Sums of squares for the gap of a qutrit chain with a matrix-product ground state

On an infinite chain with the states |0⟩, |1⟩, |2⟩, Ω has amplitudes ⋯A(s₁)A(s₂)⋯, where
A(0) = [[0,1,0], [0,0,1], [0,0,0]]
A(1) = [[0,0,0], [2,0,0], [0,1,0]]
A(2) = [[1,0,0], [0,1,0], [0,0,2]]
In H = Σhᵢ, each h = 2P₁ + 2P₂ + 2P₃ + P₄ + 3P₅ + 2P₆ + P₇ acts on 3 adjacent sites. The P's project on the spans of these orthogonal vectors (squared norms in brackets):
P₁: φ₁ = |000⟩ (1)
P₂: φ₂ = |111⟩ (1)
P₃: φ₃ = |001⟩ − |010⟩ + |220⟩ (3); φ₄ = |022⟩ − |100⟩ − |202⟩ (3); φ₅ = 2|001⟩ + |010⟩ + 3|100⟩ − 3|202⟩ − |220⟩ (24); φ₆ = 30|001⟩ − 9|010⟩ + 8|022⟩ − 11|100⟩ + 19|202⟩ − 39|220⟩ (3048)
P₄: φ₇ = |020⟩ − |200⟩ (2); φ₈ = |002⟩ − |020⟩ − |200⟩ (3)
P₅: φ₉ = |011⟩ − |101⟩ + |122⟩ (3); φ₁₀ = |110⟩ + |212⟩ − |221⟩ (3); φ₁₁ = 2|011⟩ + |101⟩ + 3|110⟩ − |122⟩ − 3|212⟩ (24); φ₁₂ = 30|011⟩ − 9|101⟩ − 11|110⟩ − 39|122⟩ + 19|212⟩ + 8|221⟩ (3048)
P₆: φ₁₃ = |012⟩ − |201⟩ (2); φ₁₄ = |102⟩ − |210⟩ (2); φ₁₅ = 2|012⟩ − 4|021⟩ − |102⟩ + 4|120⟩ + 2|201⟩ − |210⟩ (42); φ₁₆ = 4|012⟩ − 7|021⟩ + 6|102⟩ − 8|120⟩ + 4|201⟩ + 6|210⟩ − 2|222⟩ (221)
P₇: φ₁₇ = |112⟩ − |121⟩ (2); φ₁₈ = |112⟩ + |121⟩ − |211⟩ (3)
Bound the bulk gap Δ.

All bounds are rounded outwards (lower ones down, upper ones up). The percentage width comes from the printed bounds.

The entries of A(s₁)A(s₂)A(s₃) give the 3-site states that occur in Ω:
(1,1): 2|012⟩ + 2|021⟩ + 2|201⟩ + |222⟩
(1,2): |001⟩ + 2|010⟩ + |022⟩ + |202⟩ + |220⟩
(1,3): 2|002⟩ + |020⟩ + |200⟩
(2,1): 2|011⟩ + 4|101⟩ + 2|122⟩ + 2|212⟩ + 2|221⟩
(2,2): |012⟩ + 2|021⟩ + 2|102⟩ + 2|120⟩ + |201⟩ + 2|210⟩ + |222⟩
(2,3): |010⟩ + 4|022⟩ + 2|100⟩ + 2|202⟩ + |220⟩
(3,1): 2|112⟩ + 2|121⟩ + 4|211⟩
(3,2): |101⟩ + 2|110⟩ + |122⟩ + 2|212⟩ + 4|221⟩
(3,3): 2|102⟩ + |120⟩ + 2|210⟩ + 8|222⟩
They span 9 of 27 dimensions. Products of length 2 span all 3×3 matrices and 3 sites have exactly 9 zero-energy states. So on any longer stretch those differ only by their end indices, and Ω is the infinite chain's only one.

The transfer map E(X) = ΣA(s)XA(s)ᵀ is [[1,1,0], [4,1,1], [0,1,4]] on X₁₁,X₂₂,X₃₃, [[1,1], [2,2]] on X₁₂,X₂₃ (likewise transposed) and 2 on X₁₃ (likewise transposed). From x²(x − 2)²(x − 3)²(x³ − 6x² + 4x + 13) = 0 its top eigenvalue is λ = 4.439, with left eigenvector L = diag(1, 0.8598, 1.957) and right R = diag(1, 3.439, 7.829). The next in modulus is 3, so the correlation length is 2.55.

Upper bound. Superpose, with phases zˣ = e^(ikx), the states in which site x has B in place of A, where B(0) = 0, B(1) = 3e₂₁ − e₃₂, B(2) = 3e₃₃ in matrix units eᵢⱼ. A term of H feels only the copies with B under it, and each φ with N ≠ 0 contributes (from unrounded λ, L and R, here and below):
φ | N = ⟨φ|BAA + zABA + z²AAB⟩ | weight × tr(N†LNR)/‖φ‖²
φ₃ | (−3z−z²)e₁₂ + ze₂₃ | 27.4164 + 13.7572 cos k
φ₄ | (−3+6z+3z²)e₂₃ | 242.333 − 80.7777 cos 2k
φ₅ | (3z−2z²)e₁₂ + (9−z−9z²)e₂₃ | 95.1618 − 3.43931 cos k − 90.8749 cos 2k
φ₆ | (−27z−30z²)e₁₂ + (−33+57z+105z²)e₂₃ | 71.5343 + 39.9105 cos k − 30.6097 cos 2k
φ₈ | 3z²e₁₃ | 23.4866
φ₉ | (−3−2z−3z²)e₂₁ + z²e₃₂ | 25.6477 + 20.6359 cos k + 15.4769 cos 2k
φ₁₀ | (3z−3z²)e₂₁ + (−5−5z+4z²)e₃₂ | 459.754 + 51.8379 cos k − 269.259 cos 2k
φ₁₁ | (3−13z+12z²)e₂₁ + (−15+15z−z²)e₃₂ | 414.095 − 445.805 cos k + 32.9815 cos 2k
φ₁₂ | (−171−3z+60z²)e₂₁ + (175−23z−23z²)e₃₂ | 237.715 − 45.7617 cos k − 70.7008 cos 2k
φ₁₃ | (3z−3z²)e₁₁ + (−z+z²)e₂₂ | 23.9144 − 23.9144 cos k
φ₁₄ | (3−3z)e₂₂ + (−5+2z+3z²)e₃₃ | 635.496 − 175.812 cos k − 459.683 cos 2k
φ₁₅ | (6z−6z²)e₁₁ + (9−17z+6z²)e₂₂ + (−5+2z−3z²)e₃₃ | 88.3284 − 98.5957 cos k + 37.0982 cos 2k
φ₁₆ | (12z−9z²)e₁₁ + (−6−7z+10z²)e₂₂ + (−10−36z−6z²)e₃₃ | 205.559 + 156.292 cos k + 13.4287 cos 2k
φ₁₇ | (3z−3z²)e₃₁ | 17.6149 − 17.6149 cos k
φ₁₈ | (−10+7z−3z²)e₃₁ | 103.080 − 118.738 cos k + 39.1443 cos 2k
The sum 2671.14 − 647.248 cos k − 863.776 cos 2k, over λ³tr(LR) = 1686.76, is the energy per site: 0.6878 at k = 0. Less their component 1.06 along Ω, copies 0,1,2,3 sites apart overlap by 0.666, 0.200, 0.100, 0.0650, and the Fourier sum of all overlaps is the squared norm per site, 1.586. So Δ ≤ 0.434. The single mode Σₓe^(ikx)(Oₓ − ⟨O⟩)Ω with O = |0⟩⟨0| and k = 0 gives 0.848. Optimizing B on 1, 2, 3, 4 sites (18, 54, 162, 486 parameters, 2 s) gives Δ ≤ 0.432, 0.369, 0.326, 0.315 at k = 0.

Lower bounds. Let εₘ be the least nonzero level of m consecutive terms with open ends. Terms more than 2 apart commute, so their products are ≥ 0, and ‖h‖ ≤ 3. Squaring the block and adding its translates, as Knabe did, then gives Δ ≥ (mεₘ − 2² × 3)/(m − 2), which no length below makes positive. More flexibly, a semidefinite program makes Σᵢⱼhᵢhⱼ/(m − |i − j|) − γΣhᵢ/m + Y⊗1 − 1⊗Y ≥ 0 on the block, where Y acts on the excited states of m − 1 terms, within each class of strings that they connect. Over all translates Y cancels and only distant products are missing, so H² ≥ γH and Δ ≥ γ.
m | largest matrix | εₘ ≥ | unknowns in Y | γ | seconds
3 | 51 | 0.2364 | 458 | fails (≈ −0.33) | 0.3
4 | 141 | 0.2329 | 4210 | 0.115 | 18
5 | 393 | 0.2351 | – | not run | 0.5

What mattered at m = 4. Each version of that inequality is limited by a worst block state (uncertified), whose products at distance 0, 1, … add up to about the best γ, in units of its energy. With Y = 0 it has 22, 30, 29, 19% of its energy on successive terms, whereas Y forces equal shares.
version | % of its energy in the leading parts of h | products by distance | γ
Y = 0 | P₆: 42, P₅: 31, P₃: 24, P₇: 2, the rest: 1 | 2.284, −1.419, −1.770, 0.177 | none
no products beyond distance 2 | P₆: 51, P₅: 28, P₃: 19, P₄: 1, the rest: 1 | 2.264, −1.363, −1.188 | none
full | P₆: 39, P₅: 31, P₃: 25, P₄: 2, the rest: 3 | 2.259, −0.912, −1.472, 0.240 | 0.115
The best trial state puts <1, <1, 22, 2, 32, 42, 2% of its energy in P₁, P₂, P₃, P₄, P₅, P₆, P₇.

So 0.115 ≤ Δ ≤ 0.315, a width of 63% of the upper bound. A ring of 9 sites has gap 0.254 (uncertified).